The magnetization curve of the spin-1 XXZ double comb

Each cell n ∈ ℤ has spins aₙ, bₙ and cₙ of length 1 (ħ = 1), and

H = H₀ − h Sᶻ_total, with H₀ = Σₙ [bˣₙbˣₙ₊₁ + bʸₙbʸₙ₊₁ + 2 bᶻₙbᶻₙ₊₁ + 0.5 (aˣₙbˣₙ + aʸₙbʸₙ + bˣₙcˣₙ + bʸₙcʸₙ) + aᶻₙbᶻₙ + bᶻₙcᶻₙ].

Bound M, the ground state's Sᶻ per cell, for h ≥ 0.

Bounds on energies, M and h are rounded outwards (lower ones down, upper ones up). Widths come from the printed bounds.

Let e(h) be the ground-state energy per cell. At h = 4.5, the translates of

K = bˣ₁bˣ₂ + bʸ₁bʸ₂ + 2 bᶻ₁bᶻ₂ + 0.5 (aˣ₂bˣ₂ + aʸ₂bʸ₂) + 0.5 (bˣ₁cˣ₁ + bʸ₁cʸ₁) + aᶻ₂bᶻ₂ + bᶻ₁cᶻ₁ − 4.5 aᶻ₂ − 2.25 bᶻ₁ − 2.25 bᶻ₂ − 4.5 cᶻ₁

add up to H. The lowest sectors of K begin at −9.106 for total Sᶻ = 1 (16 states), −11.79803 for 2 (10), −11.297 for 3 (4) and −9.5 for 4 (1). So e(4.5) ≥ −11.799.

Below, L ≤ e comes in the same way from clusters of up to seven spins, with optimized weights. These are separate certificates, which are not printed, and L(4.5) = −11.392 improves on the bound from K. A matrix-product state with ⟨H₀⟩ ≤ ε and magnetization m (both rounded safely) gives e ≤ U = ε − hm, rounded up. Reversing all spins shows that M ≥ 0 for h > 0. A ground state at h is a trial state at h′, so (h′ − h)M ≤ U(h) − L(h′), and the best h′ on each side gives the last column. A cluster certificate proves M = 3 for h > 8.071.

h | ε | m | U | L | proved M
0 | −4.1858 | 0 | −4.1858 | −4.228 | within ±0.083
0.75 | −4.1858 | 0 | −4.1858 | −4.248 | 0 to 1.54
1.5 | −2.2201 | 2 | −5.2201 | −5.337 | 1.29 to 2.06
2.25 | −2.2201 | 2 | −6.7201 | −6.823 | 1.84 to 2.08
3 | −2.2201 | 2 | −8.2201 | −8.325 | 1.92 to 2.12
3.75 | −2.2201 | 2 | −9.7201 | −9.844 | 1.94 to 2.20
4.5 | −2.2201 | 2 | −11.2201 | −11.392 | 1.96 to 2.36
5.25 | −0.6422 | 2.3201 | −12.8227 | −13.017 | 1.99 to 2.58
6 | 0.3236 | 2.4919 | −14.6278 | −14.759 | 2.15 to 2.71
6.75 | 1.2852 | 2.6431 | −16.5557 | −16.692 | 2.39 to 2.80
7.5 | 2.2192 | 2.7741 | −18.5865 | −18.691 | 2.55 to 2.89
8.25 | 4 | 3 | −20.75 | −20.75 | 3

The trial energy −4.1858 exceeds L(0.75) by at most 0.0622, so M ≤ 0.0622/(0.75 − h) below 0.75. For 0 < h ≤ 0.5625, this keeps M within 0 to 0.34. The trial state at h = 0 has, averaged over n, ⟨bˣₙbˣₙ₊₁ + bʸₙbʸₙ₊₁⟩ = −0.205, ⟨bᶻₙbᶻₙ₊₁⟩ = −0.940, ⟨aˣₙbˣₙ + aʸₙbʸₙ⟩ = −0.172, ⟨bˣₙcˣₙ + bʸₙcʸₙ⟩ = −0.172, ⟨aᶻₙbᶻₙ⟩ = −0.964 and ⟨bᶻₙcᶻₙ⟩ = −0.964.

The trial states stay at m ≈ 2 (2/3 of saturation) from h = 1.5 to 4.5, but with U − L up to 0.1719 there, M is held only loosely. The trial state at h = 1.5 has, averaged over n, ⟨aᶻₙ⟩ = 0.996, ⟨bᶻₙ⟩ = 0.009, ⟨cᶻₙ⟩ = 0.996, ⟨bˣₙbˣₙ₊₁ + bʸₙbʸₙ₊₁⟩ = −0.372, ⟨bᶻₙbᶻₙ₊₁⟩ = −0.884, ⟨aˣₙbˣₙ + aʸₙbʸₙ⟩ = −0.096, ⟨bˣₙcˣₙ + bʸₙcʸₙ⟩ = −0.096, ⟨aᶻₙbᶻₙ⟩ = 0.008 and ⟨bᶻₙcᶻₙ⟩ = 0.008.

At h = 3, the rows 1.5 and 4.5 give (−5.337 + 8.2201)/1.5 ≤ M ≤ (−8.2201 + 11.392)/1.5. That interval depends on the cluster (a run of sites in the order a₁, b₁, c₁, a₂, …) as follows.

best of up to three clusters of each length, by the sum of both L | L(1.5) | L(4.5) | M(3) | width, as a part of saturation | time
b₁…b₂ | −5.831 | −11.799 | 1.59 to 2.39 | 27% | 0.04 s
a₁…b₂ | −5.812 | −11.795 | 1.60 to 2.39 | 26% | 0.09 s
a₁…c₂ | −5.792 | −11.792 | 1.61 to 2.39 | 26% | 0.1 s
first table (up to 7 spins) | −5.337 | −11.392 | 1.92 to 2.12 | 6.7% | 0.5 s

The rounded table can't prove an exactly flat plateau, but it limits how wide one can be. A state of magnetization M has ⟨H₀⟩ ≥ L + hM for every row of the first table. To be a ground state it must lie at or below every trial energy, which is possible only between the fields listed here for chosen values of M.

M | ⟨H₀⟩ ≥ | lowest h | highest h
0 | −4.228 | 0 | (−2.2201 + 4.228)/2 ≤ 1.01
1 | −3.498 | (−3.498 + 4.1858)/1 ≥ 0.68 | (−2.2201 + 3.498)/(2 − 1) ≤ 1.28
2 | −2.323 | (−2.323 + 4.1858)/2 ≥ 0.93 | (−0.6422 + 2.323)/(2.3201 − 2) ≤ 5.26